Six particles on a line with contact forces, of masses 2, 2, 2, 2, 1 and ∞

In the 1D continuum (ħ = 1), six particles with masses 2, 2, 2, 2, 1 and ∞ have
H = p₁²/4 + p₂²/4 + p₃²/4 + p₄²/4 + p₅²/2 − 2δ(x₁₂) − 2δ(x₁₃) − 2δ(x₁₄) − 6δ(x₁₅) − 3δ(x₁₆) − 2δ(x₂₃) − 2δ(x₂₄) − 6δ(x₂₅) − 3δ(x₂₆) − 2δ(x₃₄) − 6δ(x₃₅) − 3δ(x₃₆) − 6δ(x₄₅) − 3δ(x₄₆) − 4δ(x₅₆).
E is the bottom of the spectrum, with particle 6 fixed, with no exchange symmetry imposed. Here xᵢⱼ = xᵢ − xⱼ.

Final and intermediate bounds are rounded outwards (lower ones down, upper ones up). Percentage gaps come from the printed bounds.

1. Pairs. If the momentum k is conjugate to a separation x, the lowest level of ak² − gδ(x) is −g²/(4a). A sum of such terms is at least the sum of their minima, and repulsions can be dropped. If each particle splits its kinetic energy equally among its pairs, they get a = 0.1, 0.1, 0.1, 0.15, 0.05, 0.1, 0.1, 0.15, 0.05, 0.1, 0.15, 0.05, 0.15, 0.05, 0.1, and E ≥ −(6·4/0.1 + 4·36/0.15 + 4·9/0.05 + 16/0.1)/4 = −520.

2. Local energy. The kinks of ψ = exp(−2(|x₁₂| + |x₁₃| + |x₁₄| + 2|x₁₅| + 3|x₁₆| + |x₂₃| + |x₂₄| + 2|x₂₅| + 3|x₂₆| + |x₃₄| + 2|x₃₅| + 3|x₃₆| + 2|x₄₅| + 3|x₄₆| + 2|x₅₆|)) cancel every δ. With the particles in a given order, ψ decays along each gap at a rate that sums the coefficients across it. Let Q = Σ (change of rate at a particle)²/(its mass). With rates in units of 2, Hψ/ψ = −2Q. Up to symmetry the orders are
123456: rates 8, 14, 18, 20, 14; Q = 8²/2 + 6²/2 + 4²/2 + 2²/2 + 6² = 96
123465: rates 8, 14, 18, 20, 10; Q = 8²/2 + 6²/2 + 4²/2 + 2²/2 + 10² = 160
123546: rates 8, 14, 18, 16, 14; Q = 8²/2 + 6²/2 + 4²/2 + 2² + 2²/2 = 64
123564: rates 8, 14, 18, 16, 8; Q = 8²/2 + 6²/2 + 4²/2 + 2² + 8²/2 = 94
123645: rates 8, 14, 18, 14, 10; Q = 8²/2 + 6²/2 + 4²/2 + 4²/2 + 10² = 166
123654: rates 8, 14, 18, 14, 8; Q = 8²/2 + 6²/2 + 4²/2 + 6² + 8²/2 = 126
125346: rates 8, 14, 16, 16, 14; Q = 8²/2 + 6²/2 + 2² + 2²/2 = 56
125364: rates 8, 14, 16, 16, 8; Q = 8²/2 + 6²/2 + 2² + 8²/2 = 86
125634: rates 8, 14, 16, 14, 8; Q = 8²/2 + 6²/2 + 2² + 6²/2 + 8²/2 = 104
126345: rates 8, 14, 16, 14, 10; Q = 8²/2 + 6²/2 + 2²/2 + 4²/2 + 10² = 160
126354: rates 8, 14, 16, 14, 8; Q = 8²/2 + 6²/2 + 2²/2 + 6² + 8²/2 = 120
152346: rates 8, 14, 16, 16, 14; Q = 8²/2 + 6² + 2²/2 + 2²/2 = 72
152364: rates 8, 14, 16, 16, 8; Q = 8²/2 + 6² + 2²/2 + 8²/2 = 102
162345: rates 8, 16, 16, 14, 10; Q = 8²/2 + 2²/2 + 4²/2 + 10² = 142
512346: rates 10, 14, 16, 16, 14; Q = 10² + 4²/2 + 2²/2 + 2²/2 = 112
By Barta's inequality the worst order, 123645, gives E ≥ −2·166 = −332.

3. The same ψ as a trial state. An order's weight is its relative multiplicity (1 unless marked) over the product of its rates:
Σ weights = 1/564480 + 1/403200 + 1/451584 + 1/258048 + 1/282240 + 1/225792 + 1/401408 + 1/229376 + 1/200704 + 1/250880 + 1/200704 + 1/401408 + 1/229376 + 1/286720 + 1/501760 ≤ 0.000051447,
Σ weights·Q = 96/564480 + 160/403200 + 64/451584 + 94/258048 + 166/282240 + 126/225792 + 56/401408 + 86/229376 + 104/200704 + 160/250880 + 120/200704 + 72/401408 + 102/229376 + 142/286720 + 112/501760 ≥ 0.0058298,
so E ≤ −2·0.0058298/0.000051447 ≤ −226.6.

Result: −332 ≤ E ≤ −226.6. Relative to the trial state's total binding, 226.6, the gaps are 129% (equal shares) and 46.5% (local energy). Orders equivalent to 123645 hold 6.9% of ψ², and those equivalent to 125634, with the joint largest weight, hold 9.7%.